Levels of the one-dimensional well e^(−x²) − x²e^(−2x²), from integrals of the potential

On the whole line, H = −d²/dx² − g v(x), with v = e^(−x²) − x²e^(−2x²). Write its levels as −κ², with κ₁ > κ₂ > …. Bound κ₁ for g = 0.5, 1.5, 3.6, 6, 12 and 30, using only integrals of v and its derivatives. Relative errors are in brackets.

Bounds are rounded outwards (lower ones down, upper ones up). Percentages come from the printed numbers.

The Faddeev–Zakharov trace identities say that Σκ = I₁ + m₀, Σκ³ = I₃ − 3m₂, Σκ⁵ = I₅ + 5m₄ and Σκ⁷ = I₇ − 7m₆. The I are the Korteweg–de Vries integrals below, and mₙ = −∫₀^∞ kⁿ ln|t(k)| dk/π, where t is the transmission amplitude. Since |t| ≤ 1, the mₙ are moments of a positive measure, and dropping them gives bounds that alternate in direction.

Here v′ = (4x³ − 2x)e^(−2x²) − 2x e^(−x²) and v″ = (4x² − 2)e^(−x²) + (−2 + 20x² − 16x⁴)e^(−2x²). Over the whole line, and enclosed in interval arithmetic,
∫v = √π − √2 √π/8 ≈ 1.4591253
∫v² = 3√π/128 + √2 √π/2 − √3 √π/9 ≈ 0.95374712
∫v³ = −3√π/16 − 5√6 √π/3456 + √3 √π/3 + 9√5 √π/500 ≈ 0.75605024
∫v⁴ ≈ 0.645966415
∫v′² = (7 + 32√2)√π/64 ≈ 1.4471763
∫vv′² = √π/32 − 11√6 √π/2592 + 2√3 √π/9 + 4√5 √π/125 ≈ 0.84600843
∫v″² = (1539 + 512√3 + 1296√2)√π/864 ≈ 8.7363733

I₁ = (1/4)∫gv ≈ 0.36478133g
I₃ = (3/16)∫g²v² ≈ 0.17882759g²
I₅ = (5/32)∫(g³v³ − g²v′²/2) ≈ 0.11813285g³ − 0.11306065g²
I₇ = (35/256)∫(g⁴v⁴ − 2g³vv′² + g²v″²/5) ≈ 0.088315721g⁴ − 0.23133043g³ + 0.23888521g²

For g ≤ 3.6 there is exactly one level: I₁ > 0 requires one, a wall at x = 0 removes at most one, and a validated node count finds none on either side of it. So κ₁ lies above I₁ and I₅^(1/5) (if I₅ > 0), and below I₃^(1/3) and I₇^(1/7). Cauchy–Schwarz does better: m₂² ≤ m₀m₄ raises the lower bound, and m₄² ≤ m₂m₆ lowers the upper one. Errors are measured from the middle of the node count's interval.
- g = 0.5: the four integrals are about 0.182391, 0.0447069, −0.0134986 and 0.0363247. So κ₁ is above 0.182 (39%), and below 0.355 (19%) and 0.623 (109%). Cauchy–Schwarz leaves 0.225 (25%) to 0.335 (12%), and node counting gives 0.2984 < κ₁ < 0.2985.
- g = 1.5: the four integrals are about 0.547172, 0.402362, 0.144312 and 0.203850. So κ₁ is above 0.547 (23%) and 0.678 (5.0%), and below 0.739 (3.5%) and 0.797 (12%). Cauchy–Schwarz leaves 0.694 (2.8%) to 0.7233 (1.3%), and node counting gives 0.71404 < κ₁ < 0.71405.
- g = 3.6: the four integrals are about 1.313213, 2.317606, 4.046340 and 7.136650. So κ₁ is above 1.3132 (0.74%) and 1.32255 (0.038%), and below 1.32337 (0.024%) and 1.3242 (0.086%). Cauchy–Schwarz leaves 1.32261 (0.034%) to 1.323088 (0.0024%), and node counting gives 1.323056 < κ₁ < 1.323057.

With any number of levels, κ₁³ ≤ I₃, κ₁⁷ ≤ I₇ and κ₁² ≥ I₅/I₃. If κ₁³ has to exceed I₃/2, then κ₁⁵ + (I₃ − κ₁³)^(5/3) ≥ I₅ is stronger.
- g = 6: the four integrals are about 2.18869, 6.43779, 21.4465 and 73.0897. So κ₁ is below 1.861 (0.82%) and 1.84615 (0.012%), and above 1.825 (1.1%) and 1.84541 (0.028%). As I₁ exceeds the best upper bound, there are at least two levels. Node counting gives 1.845930 < κ₁ < 1.845931, and numerically κ ≈ 1.846 and 0.4960, whose cubes make up 99.6% of I₃.
- g = 12: the four integrals are about 4.37738, 25.7512, 187.853 and 1465.98. So κ₁ is below 2.96 (4.6%) and 2.8334 (0.14%), and above 2.70 (4.6%) and 2.82910 (0.015%). As I₁ exceeds the best upper bound, there are at least two levels. Node counting gives 2.829516 < κ₁ < 2.829517, and numerically κ ≈ 2.8295, 1.4545 and 0.17818, whose cubes make up 99.9% of I₃.
- g = 30: the four integrals are about 10.9434, 160.945, 3087.83 and 65504.8. So κ₁ is below 5.44 (13%) and 4.876 (1.3%), and above 4.38 (9.0%) and 4.62 (4.0%). As I₁ exceeds twice the best upper bound, there are at least three levels. Node counting gives 4.8146 < κ₁ < 4.8147, and numerically κ ≈ 4.81462, 3.41030, 2.08181 and 0.842809, whose cubes make up 99.97% of I₃.